Raising a lower bound for paired electrons, a few operators at a time: 6 electrons in 5 orbitals of methyl hydroperoxide with its C–O2 bond stretched to 2.50 Å

Methyl hydroperoxide (CH₄O₂, SMILES COO, with its heavy atoms numbered from the left), with its C–O2 bond stretched from 1.40 to 2.50 Å. Bond lengths in Å: C–H5 1.09. We keep 6 electrons in 5 localized RHF/def2-SVP orbitals, and freeze the other 20. Filled in the mean field: 1 = σ(C–O2), 2 = σ(C–H5), 3 = p(O2). Empty: 4 = σ*(C–O2), 5 = σ*(C–H5).

We keep only the states in which every orbital is empty or holds a pair (seniority zero), so that each orbital is a pseudospin. Let b_p remove the pair from orbital p, and n_p = b_p†b_p. Operators on different orbitals commute, b_p b_p = 0 and b_p b_p† = 1 − n_p. Then H = Σ ε_p n_p + Σ_(p<q) [V_pq n_p n_q + K_pq (b_p†b_q + b_q†b_p)], where ε is the energy of a pair, V the repulsion of two pairs and K the exchange integral. It is defined by these rounded values, in millihartree, and any others are zero.
ε1 = −4690, ε2 = −4017, ε3 = −4689, ε4 = −3874, ε5 = −2311
V12 = 1047, V13 = 2231, V14 = 1388, V15 = 1023, V23 = 746, V24 = 1638, V25 = 2244, V34 = 1447, V35 = 735, V45 = 1598
K12 = 9, K13 = 31, K14 = 161, K15 = 7, K24 = 31, K25 = 152, K34 = 12, K45 = 23

E₀ is the lowest energy of this H for 3 pairs. Leaving out states can only raise the energy, so a lower bound for this H is not one for the whole active space. ⟨H⟩ is linear in the moments, the expectation values of normal-ordered products. As H is real, we can take the state to be real, so that a product and its adjoint have the same moment. Minimizing ⟨H⟩ over all values of the moments that meet a chosen set of necessary conditions is a semidefinite program, and gives a lower bound (the moment or sum-of-squares hierarchy, or bootstrap).

The conditions that we impose are:
- Products of occupations have the moments of some probability distribution over determinants with 3 pairs. Any other moment has the box bounds ±0.5.
- The square O†O has ⟨O†O⟩ ≥ 0 for every real combination O of the operators in a chosen basis, so that their moment matrix ⟨A†B⟩ is positive semidefinite. The basis can hold products of b, b† and n on up to two orbitals. The matrix has a block for each change in the number of pairs: b (with nb), b† (with nb†), b†b (with 1, n and nn), bb and b†b†. A moment enters the program when it first appears in H or in a condition, so a larger basis can bring new unknowns. So we test a candidate on the known part of its matrix, leaving out the operators whose products with it are new moments.

This H is small enough to diagonalize, so we do that first. To make a trial state, we take the main kets of the exact lowest state, and optimize and round their amplitudes. This trial state, which we don't normalize, gives an upper bound. Its kets list the orbitals that hold a pair.
ψ = 50|1 2 3⟩ − 12|2 3 4⟩ − 5|1 3 5⟩ + |3 4 5⟩
Its energy is U ≈ −9424.694, and its correlation energy, counted from its first ket, is 53. The orbitals hold 1.89, 1.98, 2.00, 0.11 and 0.02 electrons. By the gap we mean U minus the lower bound, and by a gain or loss a rise or fall of the lower bound. We also use E₀ to judge our progress and decide when to stop.

We start with these operators in the basis:
Block b: b1, b2, b3, b4, b5
The bound is then −9456.4.

At each step we look for single operators or small groups that would rule out the current minimizer, and shortlist them, mainly by cheap estimates that use ψ. We try each candidate by solving again, and keep the one that raises the bound most per operator. Those that we show or work through are picked afterwards: the winner, and a sample that favours large gains and violations. Choices are made before rounding, and ties or very near ties are broken arbitrarily. Gains, losses and computed bounds follow from the rounded gaps, so a very small gain or loss shows as zero. Moments, matrix entries, weights and other diagnostics are each rounded from unrounded values, so they can disagree in the last digits, or show as zero when small. Numbers are computed in floating point unless they are called proved. Proved bounds are rounded outwards, and the windows between them come from the printed numbers, as do percentages. By the minimizer we mean the optimal moments, taken near their analytic centre if they aren't unique.

The dual solution is a certificate: it writes ⟨H⟩ as the bound plus nonnegative terms, such as weighted squares. A term's slack is its value in ψ, so the slacks add up to the gap and show where the bound, or ψ, falls short. In a tight certificate, an operator's square can therefore have a large weight only if the operator nearly annihilates ψ. A certificate's split into squares isn't unique, so squares that we quote in different places can come from different splits.

Step 1. The gap is 31.7. We try 23 candidates, and show 7.
(a) The minimizer has ⟨b1†b3⟩ = −0.5 (0.00 in ψ; coefficient 62 in ⟨H⟩, counting every term with this moment), ⟨n1⟩ = 0.96, ⟨n3⟩ = 1 and ⟨n1n3⟩ = 0.96. For O = b1 − 0.9 n3b1 + 0.4 b3,
⟨O†O⟩ = ⟨n1⟩ + 0.81⟨n1n3⟩ + 0.16⟨n3⟩ − 1.8⟨n1n3⟩ + 0.8⟨b1†b3⟩ = 0.96 + 0.78 + 0.16 − 1.73 − 0.40 = −0.23, against 0.17 in ψ.
Adding n3b1 would bring in the new moments ⟨n3b1†b2⟩, ⟨n3b1†b4⟩ and ⟨n3b1†b5⟩. It gains 24.1.
(b) The minimizer has ⟨b2†b3⟩ = 0.5 (0.00 in ψ; coefficient 0 in ⟨H⟩), ⟨n2⟩ = 0.99 and ⟨n2n3⟩ = 0.99. For O = b3 − 0.9 n2b3 − 0.5 b2,
⟨O†O⟩ = ⟨n3⟩ + 0.81⟨n2n3⟩ + 0.25⟨n2⟩ − 1.8⟨n2n3⟩ − ⟨b2†b3⟩ = 1.00 + 0.80 + 0.25 − 1.78 − 0.50 = −0.23, against 0.27 in ψ.
Adding n2b3 would bring in the new moments ⟨n2b1†b3⟩, ⟨n2b3†b4⟩ and ⟨n2b3†b5⟩. It gains 0.4. The new minimizer satisfies this square mainly by moving ⟨b2†b3⟩ from 0.5 to 0.09.
Gains from other candidates: the constant, n1 and b3†b1 → 27.9; b1†, b3† and n3b1† → 27.9; b1† and n1b3† → 27.9; b2† and n2b3† → 0.5; n2b3† and n3b2† → 0.5.
We keep n3b1. To see why n3b1 and b1 go together, note that n3b1|1 2 3⟩ = b1|1 2 3⟩. So this ket of ψ is annihilated by n3b1 − b1. Its square averages to 0 in ψ, against 0.95 for n3b1 alone. The new certificate has n3b1 in the square of b1 − n3b1 + 0.14 b3, with weight 206.

Step 2. The gap is 7.56. We try 24 candidates.
Terms with most slack, taking at most one from each block: the square of b1 − 0.87 n3b1 + 0.54 b4 + 0.13 b3 + … with weight 243 has 4.1; 2.7(0.5 + ⟨b1†b2⟩) has 1.3.
As a check, we then solve for each operator not yet in block b, with these gains: n1b2 → 1.22; n1b3 → 3.73; n1b4 → 1.62; n1b5 → 0.04; n2b1 → 1.10; n2b3 → 0.51; n2b4 → 0.00; n2b5 → 0.00; n3b2 → 0.41; n3b4 → 1.49; n3b5 → 0.02; n4b1 → 0.02; n4b2 → 0.00; n4b3 → 0.00; n4b5 → 0.02; n5b1 → 0.00; n5b2 → 0.00; n5b3 → 0.00; n5b4 → 0.00.
The best of these is also the best of our candidates. We keep n1b3.

Step 3. The gap is 3.83. We try 24 candidates, and show 11.
Terms with most slack: the square of b4 − 0.4 b5 + 0.26 b1 + … with weight 612 has 1.6; 2.6(0.5 + ⟨b1†b2⟩) has 1.3; 1.1(0.5 − ⟨b2†b3⟩) has 0.5.
(a) The minimizer has ⟨b1†b2⟩ = −0.5 (0.00 in ψ; coefficient 18 in ⟨H⟩), ⟨n1⟩ = 0.95, ⟨n2⟩ = 0.99 and ⟨n1n2⟩ = 0.95. For O = b1 − 0.9 n2b1 + 0.5 b2,
⟨O†O⟩ = ⟨n1⟩ + 0.81⟨n1n2⟩ + 0.25⟨n2⟩ − 1.8⟨n1n2⟩ + ⟨b1†b2⟩ = 0.95 + 0.77 + 0.25 − 1.71 − 0.50 = −0.24, against 0.27 in ψ.
Adding n2b1 would bring in the new moments ⟨n2b1†b3⟩, ⟨n2b1†b4⟩ and ⟨n2b1†b5⟩. It gains 1.19.
(b) For O = n1b2† + n2b1†,
⟨O†O⟩ = [⟨n1⟩ − ⟨n1n2⟩] + [⟨n2⟩ − ⟨n1n2⟩] + 2⟨b1†b2⟩ = 0.00 + 0.04 − 1.00 = −0.96, against 0.06 in ψ.
Adding n1b2† and n2b1† would constrain ⟨b1†b2⟩, whose box-bound term has slack 1.29. They gain 1.28.
(c) The minimizer has ⟨b2†b3⟩ = 0.5 (0.00 in ψ; coefficient 0 in ⟨H⟩) and ⟨n2n3⟩ = 0.99. For O = b2† − n2b3†,
⟨O†O⟩ = [1 − ⟨n2⟩] + [⟨n2⟩ − ⟨n2n3⟩] − 2⟨b2†b3⟩ = 0.01 + 0.00 − 1.00 = −0.99, against 0.01 in ψ.
Adding b2† and n2b3† would constrain ⟨b2†b3⟩, whose box-bound term has slack 0.53. They gain 0.53.
Gains from other candidates: b2†b1 and n2 → 1.17; b2†b1, n2 and n1n2 → 1.28; n1b2 → 0.75; n3b2 → 0.51; b2† and b3† → 0.53; b2†, n1b2† and n2b1† → 1.28; b3† and n3b2† → 0.53; n2b3† and n3b2† → 0.53.
We keep n2b1. Note that n2b1|1 2 3⟩ = b1|1 2 3⟩. So this ket of ψ is annihilated by n2b1 − b1. Its square averages to 0.0094 in ψ, against 0.94 for n2b1 alone. The new certificate has n2b1 in the square of b1 − 0.84 n2b1 − 0.16 n3b1 + 0.07 b2 + …, with weight 23.

If a square averages to −v at the minimizer, forcing it up to zero should raise the bound by about kv²/2, where k is its stiffness. A new operator often gains more than that, since it allows other squares too. One extra solve gives the stiffness of every square: 1/k = gᵀ(∇²Φ)⁻¹g, where g is the gradient of that average with respect to the independent moments, and Φ = −μ Σ log det is the interior-point solver's barrier, summed over the blocks and scalar inequalities, at the central path's point with μ = gap/200. These estimates can be a poor guide, so we leave them out at steps where box bounds account for much of the gap, and out of a step's table, or its set of worked examples, if that has an estimate far above the gap.

Step 4. The gap is 2.642. We try 23 candidates, and show 11.
(a) The minimizer has ⟨b2†b3⟩ = 0.5 (0.00 in ψ; coefficient 0 in ⟨H⟩), ⟨n2⟩ = 0.99, ⟨n3⟩ = 1.00 and ⟨n2n3⟩ = 0.99. For O = b3 − 0.9 n2b3 − 0.5 b2,
⟨O†O⟩ = ⟨n3⟩ + 0.81⟨n2n3⟩ + 0.25⟨n2⟩ − 1.8⟨n2n3⟩ − ⟨b2†b3⟩ = 1.00 + 0.80 + 0.25 − 1.78 − 0.50 = −0.23, against 0.27 in ψ.
Adding n2b3 would bring in the new moments ⟨n2b3†b4⟩ and ⟨n2b3†b5⟩, and give the enlarged matrix the lowest eigenvalue −0.13, whose eigenvector's square has stiffness 120, which suggests a gain of 1.0. It gains 0.509.
(b) For O = b2 − 0.9 n3b2 − 0.4 b3,
⟨O†O⟩ = ⟨n2⟩ + 0.81⟨n2n3⟩ + 0.16⟨n3⟩ − 1.8⟨n2n3⟩ − 0.8⟨b2†b3⟩ = 0.99 + 0.80 + 0.16 − 1.78 − 0.40 = −0.23, against 0.17 in ψ.
Adding n3b2 would bring in the new moments ⟨n3b2†b4⟩ and ⟨n3b2†b5⟩, and give eigenvalue −0.13 and stiffness 95, so we expect 0.80. It gains 0.510.
(c) For O = b2† − n2b3†,
⟨O†O⟩ = [1 − ⟨n2⟩] + [⟨n2⟩ − ⟨n2n3⟩] − 2⟨b2†b3⟩ = 0.01 + 0.00 − 1.00 = −0.99, against 0.01 in ψ.
Adding b2† and n2b3† would give eigenvalue −0.50 and stiffness 62, so we expect 7.8, except that a gain can't exceed the gap. They gain 0.513.
Gains from other candidates: the constant, n2 and b3†b2 → 0.513; the constant and b3†b2 → 0.503; b3†b2, n3 and n2n3 → 0.513; n1b2 → 0.088; b2†, b3† and n3b2† → 0.510; b3†, n2b3† and n3b2† → 0.513; b3† and n3b2† → 0.510; n2b3† and n3b2† → 0.513.
We keep n3b2. Note that n3b2|1 2 3⟩ = b2|1 2 3⟩. So this ket of ψ is annihilated by n3b2 − b2. Its square averages to 0 in ψ, against 1.0 for n3b2 alone. The new certificate has n3b2 in the square of b2 − 0.97 n3b2 − 0.35 n2b1 + 0.33 n3b1 + …, with weight 18.

Step 5. The gap is 2.132. We try 24 candidates.
The off-diagonal moments that lower the minimizer's energy most, relative to ψ, are ⟨b2†b4⟩ = −0.025 (0.000 in ψ; coefficient 62 in ⟨H⟩), ⟨b1†b2⟩ = −0.08 (0.00 in ψ; coefficient 18 in ⟨H⟩), ⟨b1†b3⟩ = −0.008 (0.000 in ψ; coefficient 62 in ⟨H⟩) and ⟨b3†b4⟩ = −0.017 (0.000 in ψ; coefficient 24 in ⟨H⟩).
As a check, we then solve for each operator not yet in block b, with these gains: n1b2 → 0.098; n1b4 → 0.031; n1b5 → 0.035; n2b3 → 0.033; n2b4 → 0.000; n2b5 → 0.000; n3b4 → 0.043; n3b5 → 0.003; n4b1 → 0.010; n4b2 → 0.001; n4b3 → 0.010; n4b5 → 0.000; n5b1 → 0.103; n5b2 → 0.000; n5b3 → 0.000; n5b4 → 0.000.
The best of these is also the best of our candidates. We keep n5b1. The new certificate has n5b1 in the square of n2b1 − b1 + n5b1 + 0.03 b5, with weight 541.

Step 6. The gap is 2.029. We try 22 candidates, and show 10.
Terms with most slack: the square of b4 − 0.4 b5 + 0.3 b1 − 0.04 n5b1 + … with weight 611 has 1.6.
(a) The minimizer has ⟨b2†b3⟩ = 0.034 (0.000 in ψ; coefficient 0 in ⟨H⟩), ⟨n2⟩ = 0.992, ⟨n3⟩ = 0.999 and ⟨n2n3⟩ = 0.991. For O = b2 − n3b2 − 0.9 b3 + 0.9 n2b3,
⟨O†O⟩ = ⟨n2⟩ + 1.81⟨n2n3⟩ + 0.81⟨n3⟩ − 3.62⟨n2n3⟩ − 1.8⟨b2†b3⟩ = 0.992 + 1.794 + 0.809 − 3.587 − 0.061 = −0.053, against 0.0079 in ψ.
Adding n2b3 would bring in the new moments ⟨n2n5b1†b3⟩, ⟨n2b3†b4⟩ and ⟨n2b3†b5⟩, and give eigenvalue −0.017 and stiffness 300, so we expect 0.043. It gains 0.030.
(b) The minimizer has ⟨n4n5⟩ = 0.0081 (0.000 in ψ), ⟨n1⟩ = 0.94, ⟨n4⟩ = 0.0586, ⟨b1†b4⟩ = −0.230 and ⟨n5b1†b4⟩ = 0. For O = b4 − 0.7 n5b4 + 0.24 b1,
⟨O†O⟩ = ⟨n4⟩ + 0.49⟨n4n5⟩ + 0.0576⟨n1⟩ − 1.4⟨n4n5⟩ + 0.48⟨b1†b4⟩ − 0.336⟨n5b1†b4⟩ = 0.0586 + 0.0040 + 0.0541 − 0.0113 − 0.1104 + 0.0000 = −0.0050, against 0.00030 in ψ.
Adding n5b4 would bring in 6 new moments, and give eigenvalue −0.0041 and stiffness 36000, so we expect 0.30. It gains 0.114.
Gains from other candidates: b1†b2 and b4†b2 → 0.097; b2†b1 and b3†b1 → 0.018; n2b4 → 0.085; n3b4 → 0.043; n1b2† and n2b3† → 0.018; n2b1† and n1b4† → 0.092; n2b1† and n2b4† → 0.097; b1†b5† and b4†b5† → 0.096.
We keep n5b4.

Step 7. The gap is 1.915. We try 23 candidates, and show 10.
(a) The minimizer has ⟨n2n4⟩ = 0.05778 (0.054 in ψ), ⟨b2†b4⟩ = −0.044 (0.00 in ψ; coefficient 62 in ⟨H⟩), ⟨n2⟩ = 0.99 and ⟨n4⟩ = 0.0586. For O = b4 − n2b4 + 0.04 b2,
⟨O†O⟩ = ⟨n4⟩ + ⟨n2n4⟩ + 0.0016⟨n2⟩ − 2⟨n2n4⟩ + 0.08⟨b2†b4⟩ = 0.05860 + 0.05778 + 0.00158 − 0.11556 − 0.00352 = −0.00112, against 0.0020 in ψ.
Adding n2b4 would bring in 4 new moments, and give eigenvalue −0.0010 and stiffness 380000, so we expect 0.19. It gains 0.388.
(b) The minimizer has ⟨b2†b3⟩ = 0.035 (0.000 in ψ; coefficient 0 in ⟨H⟩), ⟨n2⟩ = 0.992, ⟨n3⟩ = 0.999 and ⟨n2n3⟩ = 0.991. For O = n2b3† − 0.9 n3b2†,
⟨O†O⟩ = [⟨n2⟩ − ⟨n2n3⟩] + 0.81[⟨n3⟩ − ⟨n2n3⟩] − 1.8⟨b2†b3⟩ = 0.001 + 0.006 − 0.063 = −0.056, against 0.0079 in ψ.
Adding n2b3† and n3b2† would give eigenvalue −0.031 and stiffness 110, so we expect 0.053. They gain 0.024. The new minimizer satisfies this square mainly by moving ⟨b2†b3⟩ from 0.035 to 0.001.
(c) The minimizer has ⟨b2†b4⟩ = −0.04 (0.00 in ψ; coefficient 62 in ⟨H⟩). For A = b2†b5† and B = b4†b5†,
⟨A†A⟩ = 1 − ⟨n2⟩ − ⟨n5⟩ + ⟨n2n5⟩ = 0
⟨A†B⟩ = ⟨b2†b4⟩ − ⟨n5b2†b4⟩ = −0.044, ⟨B†B⟩ = 1 − ⟨n4⟩ − ⟨n5⟩ + ⟨n4n5⟩ = 0.93
So O = A + 0.05B has ⟨O†O⟩ = −0.0021, against 0.0023 in ψ.
Adding b2†b5† and b4†b5† would give eigenvalue −0.0020 and stiffness 130000, so we expect 0.26. They gain 0.401.
Gains from other candidates: the constant, b2†b1 and b2†b4 → 0.177; b2†b1, n2 and b2†b4 → 0.179; n1b4 → 0.003; n2b3 → 0.031; n5b3 → 0.006; b3†, n2b3† and n3b2† → 0.024; n2b4† and n4b2† → 0.085.
We keep n2b4.

Step 8. The gap is 1.527. We try 23 candidates, and show 7.
(a) The minimizer has ⟨n2b1†b4⟩ = −0.2288 (−0.225 in ψ; coefficient 0 in ⟨H⟩), ⟨n4⟩ = 0.0573, ⟨n1n2⟩ = 0.9361, ⟨n1n4⟩ = 0.00175, ⟨n2n4⟩ = 0.05595 and ⟨n1n2n4⟩ = 0.00061. For O = n2b4 − 0.9 n1b4 + 0.8 b4 + 0.44 n2b1,
⟨O†O⟩ = ⟨n2n4⟩ + 0.81⟨n1n4⟩ + 0.64⟨n4⟩ + 0.1936⟨n1n2⟩ − 1.8⟨n1n2n4⟩ + 1.6⟨n2n4⟩ + 1.584⟨n2b1†b4⟩ − 1.44⟨n1n4⟩ = 0.27527 (diagonal) − 0.27652 (cross terms) = −0.00125, against 0.00030 in ψ.
Adding n1b4 would bring in the new moments ⟨n1b2†b4⟩, ⟨n1b4†b5⟩ and ⟨n1n3b2†b4⟩, and give eigenvalue −0.00064 and stiffness 110000, so we expect 0.023. It gains 0.173.
(b) The minimizer has ⟨b1†b2⟩ = −0.025 (0.000 in ψ; coefficient 18 in ⟨H⟩). For A = b1†b5†, B = b2†b5† and C = b4†b5†,
⟨A†A⟩ = 1 − ⟨n1⟩ − ⟨n5⟩ + ⟨n1n5⟩ = 0.055
⟨A†B⟩ = ⟨b1†b2⟩ − ⟨n5b1†b2⟩ = −0.024, ⟨B†B⟩ = 1 − ⟨n2⟩ − ⟨n5⟩ + ⟨n2n5⟩ = 0.001
⟨A†C⟩ = ⟨b1†b4⟩ − ⟨n5b1†b4⟩ = −0.23, ⟨B†C⟩ = ⟨b2†b4⟩ − ⟨n5b2†b4⟩ = −0.02, ⟨C†C⟩ = 1 − ⟨n4⟩ − ⟨n5⟩ + ⟨n4n5⟩ = 0.94
So O = A + B + 0.3C has ⟨O†O⟩ = −0.057, against 0.0034 in ψ.
Adding b1†b5†, b2†b5† and b4†b5† would give eigenvalue −0.029 and stiffness 1800, so we expect 0.76. They gain 0.282.
Gains from other candidates: b1†b3, b2†b3 and b4†b3 → 0.284; n1b2 → 0.150; n2b3 → 0.029; n5b3 → 0.030; b3b5 and b4b5 → 0.018.
We keep n1b4. The new certificate has n1b4 in the square of b4 − 0.98 n1b4 − 0.45 n5b4 − 0.43 n2b4 + …, with weight 854.

Step 9. The gap is 1.354. We try 22 candidates, and show 10.
(a) The minimizer has ⟨b1†b2⟩ = −0.011 (0.000 in ψ; coefficient 18 in ⟨H⟩) and ⟨b2†b4⟩ = −0.023 (0.000 in ψ; coefficient 62 in ⟨H⟩). For A = b1†b5†, B = b2†b5† and C = b4†b5†,
⟨A†A⟩ = 1 − ⟨n1⟩ − ⟨n5⟩ + ⟨n1n5⟩ = 0.056
⟨A†B⟩ = ⟨b1†b2⟩ − ⟨n5b1†b2⟩ = −0.010, ⟨B†B⟩ = 1 − ⟨n2⟩ − ⟨n5⟩ + ⟨n2n5⟩ = 0.001
⟨A†C⟩ = ⟨b1†b4⟩ − ⟨n5b1†b4⟩ = −0.228, ⟨B†C⟩ = ⟨b2†b4⟩ − ⟨n5b2†b4⟩ = −0.023, ⟨C†C⟩ = 1 − ⟨n4⟩ − ⟨n5⟩ + ⟨n4n5⟩ = 0.94
So O = A + B + 0.3C has ⟨O†O⟩ = −0.029, against 0.0034 in ψ.
Adding b1†b5†, b2†b5† and b4†b5† would give eigenvalue −0.015 and stiffness 1800, so we expect 0.20. They gain 0.164.
(b) The minimizer has ⟨n3n5⟩ = 0.00752 (0.0097 in ψ), ⟨n2n3⟩ = 0.991 and ⟨n3b2†b5⟩ = −0.0890. For O = n3b5 + 0.09 n3b2,
⟨O†O⟩ = ⟨n3n5⟩ + 0.0081⟨n2n3⟩ + 0.18⟨n3b2†b5⟩ = 0.00752 + 0.00803 − 0.01602 = −0.00047, against 0.00010 in ψ.
Adding n3b5 would bring in 4 new moments, and give eigenvalue −0.00078 and stiffness 140000, so we expect 0.043. It gains 0.024.
(c) The minimizer has ⟨n3b1†b2⟩ = −0.011 (0.000 in ψ; coefficient 0 in ⟨H⟩), ⟨n3b2†b4⟩ = −0.023 (0.000 in ψ; coefficient 0 in ⟨H⟩), ⟨n3⟩ = 0.999, ⟨n1n3⟩ = 0.943, ⟨n3n4⟩ = 0.06 and ⟨n3b1†b4⟩ = −0.230. For O = b1†b3 + 0.8 b2†b3 + 0.3 b4†b3,
⟨O†O⟩ = [⟨n3⟩ − ⟨n1n3⟩] + 0.64[⟨n3⟩ − ⟨n2n3⟩] + 0.09[⟨n3⟩ − ⟨n3n4⟩] + 1.6⟨n3b1†b2⟩ + 0.6⟨n3b1†b4⟩ + 0.48⟨n3b2†b4⟩ = 0.056 + 0.005 + 0.085 − 0.018 − 0.138 − 0.011 = −0.021, against 0.010 in ψ.
Adding b1†b3, b2†b3 and b4†b3 would give eigenvalue −0.013 and stiffness 1300, so we expect 0.11. They gain 0.134.
Gains from other candidates: n2b3 → 0.025; n5b2 → 0.012; n5b3 → 0.023; b3†, n4b3† and n5b4† → 0.020; n1b3†, n5b3† and n5b4† → 0.023; n5b3† and n5b4† → 0.023; b1†b2†, b2†b4† and b2†b5† → 0.163.
We keep b1†b5†, b2†b5† and b4†b5†. Note that b1†b5†|2 3 4⟩ = b4†b5†|1 2 3⟩. These kets have amplitudes −12 and 50 in ψ, so they cancel in b1†b5† + 0.24 b4†b5†. Its square averages to 0 in ψ, against 0.054 for b1†b5† alone. The new certificate has b4†b5† in the square of b1†b5† + 0.27 b2†b5† + 0.25 b4†b5†, with weight 197, and its cross terms with b4†b5† supply 98 of the coefficient 322 of ⟨b1†b4⟩ in ⟨H⟩.

Step 10. The gap is 1.190. We try 22 candidates.
As a check, we then solve for each operator not yet in block b, with these gains: n1b2 → 0.000; n1b5 → 0.000; n2b3 → 0.041; n2b5 → 0.000; n3b4 → 0.045; n3b5 → 0.020; n4b1 → 0.034; n4b2 → 0.001; n4b3 → 0.009; n4b5 → 0.014; n5b2 → 0.012; n5b3 → 0.019.
And for each not yet in block b†b†: b1†b2† → 0.000; b1†b3† → 0.000; b1†b4† → 0.001; b2†b3† → 0.000; b2†b4† → 0.011; b3†b4† → 0.000; b3†b5† → 0.002.
The best of these is also the best of our candidates. We keep n3b4.

Step 11. The gap is 1.145. We try 34 candidates, and show 12.
Slack in each block or other part of the certificate, leaving out any that rounds to zero: b 1.14, b†b† 0.01.
Terms with most slack: the square of b4 − 0.72 b5 + 0.59 n2b1 + 0.58 n5b1 + … with weight 488 has 0.76.
(a) The minimizer has ⟨n3n5⟩ = 0.00760 (0.0097 in ψ), ⟨n2n3⟩ = 0.991 and ⟨n3b2†b5⟩ = −0.0892. For O = n3b5 + 0.09 n3b2,
⟨O†O⟩ = ⟨n3n5⟩ + 0.0081⟨n2n3⟩ + 0.18⟨n3b2†b5⟩ = 0.00760 + 0.00803 − 0.01606 = −0.00043, against 0.00010 in ψ.
Adding n3b5 would bring in the new moments ⟨n2n3b1†b5⟩, ⟨n1n3b4†b5⟩ and ⟨n2n3b4†b5⟩, and give eigenvalue −0.00068 and stiffness 180000, so we expect 0.042. It gains 0.023.
(b) The minimizer has ⟨n1b3†b4⟩ = −0.022 (0.000 in ψ; coefficient 0 in ⟨H⟩), ⟨n3⟩ = 1.000, ⟨n1n4⟩ = 0.001 and ⟨n1n2b3†b4⟩ = −0.003. For O = n1b4 + 0.6 b3 − 0.6 n2b3,
⟨O†O⟩ = ⟨n1n4⟩ + 0.36⟨n3⟩ + 0.36⟨n2n3⟩ + 1.2⟨n1b3†b4⟩ − 1.2⟨n1n2b3†b4⟩ − 0.72⟨n2n3⟩ = 0.0010 + 0.3600 + 0.3568 − 0.0264 + 0.0036 − 0.7135 = −0.0185, against 0.0035 in ψ.
Adding n2b3 would bring in the new moments ⟨n2n5b1†b3⟩, ⟨n2b3†b5⟩ and ⟨n2n5b3†b4⟩, and give eigenvalue −0.018 and stiffness 320, so we expect 0.052. It gains 0.022.
(c) The minimizer has ⟨n1n5b3†b4⟩ = −0.019 (0.000 in ψ; coefficient 0 in ⟨H⟩), ⟨n1⟩ = 0.944, ⟨n5⟩ = 0.008, ⟨n1n3⟩ = 0.944 and ⟨n4n5⟩ = 0.001. For O = n1b3† + 0.8 n5b4†,
⟨O†O⟩ = [⟨n1⟩ − ⟨n1n3⟩] + 0.64[⟨n5⟩ − ⟨n4n5⟩] + 1.6⟨n1n5b3†b4⟩ = 0.000 + 0.004 − 0.030 = −0.026, against 0.0060 in ψ.
Adding n1b3† and n5b4† would give eigenvalue −0.015 and stiffness 380, so we expect 0.043. They gain 0.019.
Gains from other candidates: the constant, b3†b1 and b4†b1 → 0.052; b2†b3 and b2†b4 → 0.016; b3†b4, n5 and n1n5 → 0.019; b3†b4 and n1n5 → 0.019; b3†b5 and b4†b5 → 0.022; n5b3 → 0.022; b3†, n1b3† and n5b4† → 0.019; b3† and n5b4† → 0.018; b2†b3† and b2†b4† → 0.022.
We keep n3b5. Note that n3b5|1 3 5⟩ = n3b2|1 2 3⟩. These kets have amplitudes −5 and 50 in ψ, so they cancel in n3b5 + 0.1 n3b2. Its square averages to 0.00001 in ψ, against 0.010 for n3b5 alone. The new certificate has n3b5 in the square of n3b5 + 0.65 b4 − 0.63 n3b4 + 0.09 n3b2 + …, with weight 103.

Step 12. The gap is 1.122. We try 24 candidates, and show 7.
add | lowest eigenvector of the enlarged matrix | eigenvalue −v | eigenvector's square in ψ | k | kv²/2 | gain
b1†b2, b3†b2, b4†b2 | 0.7 b3†b2 + 0.7 b1†b2 + 0.2 b4†b2 | −0.010 | 0.0002 | 890 | 0.045 | 0.051
b1†, b3†, b4† | 0.7 b3† + 0.7 b1† + 0.2 b4† | −0.010 | 0.0003 | 8800 | 0.44 | 0.378
b1†, b3†, n3b4† | 0.7 b3† + 0.7 b1† + 0.2 n3b4† | −0.010 | 0.0003 | 8800 | 0.44 | 0.378
b1†, n1b3†, n1b4† | 0.7 n1b3† + 0.7 b1† + 0.2 n1b4† | −0.010 | 0.0003 | 8800 | 0.44 | 0.376
b3†, n3b1†, n3b4† | 0.7 b3† + 0.7 n3b1† + 0.2 n3b4† | −0.010 | 0.0003 | 8800 | 0.44 | 0.378
n1b3†, n3b1†, n3b4† | 0.7 n1b3† + 0.7 n3b1† + 0.2 n3b4† | −0.010 | 0.0003 | 8800 | 0.44 | 0.376
b3†b5† | 0.7 b3†b5† + 0.7 b1†b5† + 0.2 b4†b5† | −0.010 | 0.0002 | 940 | 0.047 | 0.051
We keep b1†, b3† and b4†.

With 16 operators added, the bound is −9425.438 and the gap is 0.744. We stop here, because little is left to gain in this way.

Gains from completing one block: b†b → 0.001; b → 0.001; b† → 0.001; bb → 0.001; b†b† → 0.001.
Putting every allowed operator into the basis would leave a gap of 0.743.

To see which of the first 11 choices still matter, we take each out of the final basis in turn:
operators | gain when added | loss if removed now
n3b1 | 24.1 | 0.000
n1b3 | 3.73 | 0.000
n2b1 | 1.19 | 0.000
n3b2 | 0.510 | 0.003
n5b1 | 0.103 | 0.638
n5b4 | 0.114 | 0.740
n2b4 | 0.388 | 0.000
n1b4 | 0.173 | 0.000
b1†b5†, b2†b5†, b4†b5† | 0.164 | 0.179
n3b4 | 0.045 | 0.000
n3b5 | 0.023 | 0.002

For a proof in whole numbers, we take the conditions that we chose, and leave out operators or split blocks wherever that loses little. We then search for whole numbers near their sum-of-squares certificate for 10⟨H⟩, by lattice reduction and simulated annealing. Each Gram matrix Z below is given by its lower triangle. It is positive semidefinite, since in Gaussian elimination every pivot is positive, and so Σ Z_AB ⟨A†B⟩ ≥ 0.

b5: 16788
n5b4: 3178 4475
b4: 230 −777 875
n5b1: 920 1197 −185 338
b2: 1520 274 36 80 138
b1: 70 −185 211 −44 10 51
Pivots: 16788, 3873, 698, 17, 0.11, 0.11

b3†: 3373
b1†: 310 2349
b4†: 120 572 140
Pivots: 3373, 2321, 0.12

b2†b5†: 11078
b1†b5†: 80 3402
b4†b5†: 274 827 207
Pivots: 11078, 3401, 0.11

Subtract the averages of all these from 10⟨H⟩. For example, these coefficients of 10⟨H⟩ split as follows:
⟨b1†b2⟩: 180 = 20 (b) + 160 (b†b†)
⟨b1†b3⟩: 620 = 620 (b†)
⟨b1†b4⟩: 3220 = 422 (b) + 1144 (b†) + 1654 (b†b†)
⟨b1†b5⟩: 140 = 140 (b)
⟨b2†b5⟩: 3040 = 3040 (b)
The part of the remainder that has only occupations is −20549 − 41200⟨n1⟩ − 29230⟨n2⟩ − 43517⟨n3⟩ − 39268⟨n4⟩ − 25211⟨n5⟩ + 10470⟨n1n2⟩ + 22310⟨n1n3⟩ + 13880⟨n1n4⟩ + 6578⟨n1n5⟩ + 7460⟨n2n3⟩ + 16380⟨n2n4⟩ + 11362⟨n2n5⟩ + 14470⟨n3n4⟩ + 7350⟨n3n5⟩ + 12852⟨n4n5⟩.
Its lowest values on determinants are −94256 on n1n2n3, −94254 on n2n3n4, −94239 on n1n3n5, −93874 on n1n3n4, −93873 on n3n4n5 and −92918 on n1n4n5.
Every other moment cancels.
So E₀ ≥ −94256/10. The computed bound was −9425.438, so this shorter proof gives up 0.162.

With the trial state, we have proved −9425.600 ≤ E₀ ≤ −9424.694, a window of 0.906, or 1.7% of ψ's correlation energy. Our earlier diagonalization gave E₀ ≈ −9425.437, so the lower bound is off by 0.163 and the upper by 0.743.